Temple and Schur bounds for Cr₃Cu₂ as a 5-site fragment of the face-centred cubic lattice

Sites 1, 3, 4 are Cr³⁺ (s = 3/2); sites 2, 5 are Cu²⁺ (s = 1/2). H = Σ J Sᵢ·Sⱼ over 5 bonds (model values, cm⁻¹):
J = 18 on 1–4
J = 11 on 2–4, 3–4
J = 10 on 4–5
J = 4 on 1–3
Bound E(S), the lowest energy of total spin S, and find the ground state's spin.

Bounds are rounded outwards (lower ones down, upper ones up), and the squared elements w and the terms of Schur's sum are rounded up. Errors and differences come from the printed numbers.

With S(…) summing spins, H is H₀ = 4 S₁·S₃ + 11 S(1,2,3,5)·S₄ plus V = 7 S₁·S₄ − S₄·S₅. If S(1,3), S(1,3,5) and S(1,2,3,5) have spins a, b and c, H₀ has Kambe's levels ε = 2 a(a+1) − 5.5 c(c+1) + 5.5 S(S+1) − 35.625. Piece by piece,
  7 S₁·S₄ ≥ −7×(3/2)×(3/2 + 1) = −26.25
  −S₄·S₅ ≥ −(3/2)×(1/2) = −0.75
So V ≥ −26.25 − 0.75 = −27.

By Weyl, a sector's nth level is at least its nth ε − 27; ρ is this bound for n = 2. Its first Kambe state has ⟨H⟩ = η ≥ E, where each bond of V adds J × projection factors × the dot product of the groups it joins. V's squared elements w to other states follow from 6j symbols, and only nonzero ones are listed. Temple gives E ≥ η − Σw/(ρ − η) if η < ρ. The Schur complement gives E ≥ L if L < ρ and Σ w/(ε − 27 − L) ≤ η − L.

S = 5/2, 12 multiplets: (a, b, c) = (3, 7/2, 4) at ε = −73.5, (2, 5/2, 3) at −41.5, (3, 5/2, 3) at −29.5, (3, 7/2, 3) at −29.5, …
  η = −73.5 + 7×(3/8)×(−15/2) − 1×(1/8)×(−15/2) = −92.25, and ρ = −68.5.
  To (2, 5/2, 3) at −41.5: w = 7²×405/448 < 44.3
  To (3, 5/2, 3) at −29.5: w = (7 + 2×1)²×405/3136 < 10.47
  To (3, 7/2, 3) at −29.5: w = (3×7 − 1)²×135/12544 < 4.305
  Temple: E ≥ −92.25 − 59.075/23.75 ≥ −94.74.
  Schur: L = −94.36 works, as 44.3/25.86 + 10.47/37.86 + 4.305/37.86 ≤ 1.714 + 0.277 + 0.114 = 2.105 ≤ 2.11.

S = 3/2, 13 multiplets: (a, b, c) = (2, 5/2, 3) at ε = −69, (3, 5/2, 3) at −57, (3, 7/2, 3) at −57, (1, 3/2, 2) at −44, …
  η = −69 + 7×(1/3)×(−6) − 1×(1/6)×(−6) = −82, and ρ = −84.
  To (3, 5/2, 3) at −57: w = 7²×1/7 = 7
  To (3, 7/2, 3) at −57: w = 7²×3/28 = 5.25
  To (1, 3/2, 2) at −44: w = 7²×63/50 = 61.74
  To (2, 3/2, 2) at −36: w = (7 + 2×1)²×21/200 = 8.505
  To (2, 5/2, 2) at −36: w = (2×7 − 1)²×7/400 = 2.9575
  To (3, 5/2, 2) at −24: w = 7²×1/400 = 0.1225
  Temple fails, as η ≥ ρ.
  Schur: L = −88.62 works, as 7/4.62 + 5.25/4.62 + 61.74/17.62 + 8.505/25.62 + 2.9575/25.62 + 0.1225/37.62 ≤ 1.516 + 1.137 + 3.504 + 0.332 + 0.116 + 0.004 = 6.609 ≤ 6.62.

S = 1/2, 8 multiplets: (a, b, c) = (1, 3/2, 2) at ε = −60.5, (2, 3/2, 2) at −52.5, (2, 5/2, 2) at −52.5, (0, 1/2, 1) at −42.5, …
  η = −60.5 + 7×(1/4)×(−9/2) − 1×(1/4)×(−9/2) = −67.25, and ρ = −79.5.
  To (2, 3/2, 2) at −52.5: w = 7²×243/400 < 29.77
  To (2, 5/2, 2) at −52.5: w = 7²×81/200 = 19.845
  To (0, 1/2, 1) at −42.5: w = 7²×25/32 < 38.29
  To (1, 1/2, 1) at −38.5: w = (7 + 2×1)²×5/96 < 4.219
  To (1, 3/2, 1) at −38.5: w = (7 − 1)²×5/192 = 0.9375
  To (2, 3/2, 1) at −30.5: w = 7²×1/80 = 0.6125
  Temple fails, as η ≥ ρ.
  Schur: L = −83.33 works, as 29.77/3.83 + 19.845/3.83 + 38.29/13.83 + 4.219/17.83 + 0.9375/17.83 + 0.6125/25.83 ≤ 7.773 + 5.182 + 2.769 + 0.237 + 0.053 + 0.024 = 16.038 ≤ 16.08.

Diagonalization certifies −93.54379 ≤ E(5/2) ≤ −93.54378. Errors from that upper end, relative to η − E ≈ −92.25 + 93.54378 = 1.29378, with Schur and Ritz keeping the lowest Kambe states exactly:
  Weyl: ≥ −100.5 (538%)
  Temple: ≥ −94.74 (92%)
  1 state: ≥ −94.36 (63%), ≤ −92.25 (100%)
  2 states: ≥ −93.65 (8.2%), ≤ −93.25 (23%)
  4 states: ≥ −93.573 (2.3%), ≤ −93.485 (4.5%)
  5 states: ≥ −93.5526 (0.68%), ≤ −93.521 (1.8%)
  9 states: ≥ −93.54417 (0.030%), ≤ −93.54280 (0.076%)
Second-order perturbation theory, −92.25 − 44.3/32 − 10.47/44 − 4.305/44 ≈ −93.97, is too low by 33% of η − E.

For other spins Weyl gives E(7/2) ≥ −62 from (3, 7/2, 4), E(9/2) ≥ −12.5 from (3, 7/2, 4), E(11/2) ≥ 48 from (3, 7/2, 4). So S = 5/2 is lowest, by between −88.62 + 93.54378 = 4.92378 and −82 + 93.54379 = 11.54379 cm⁻¹.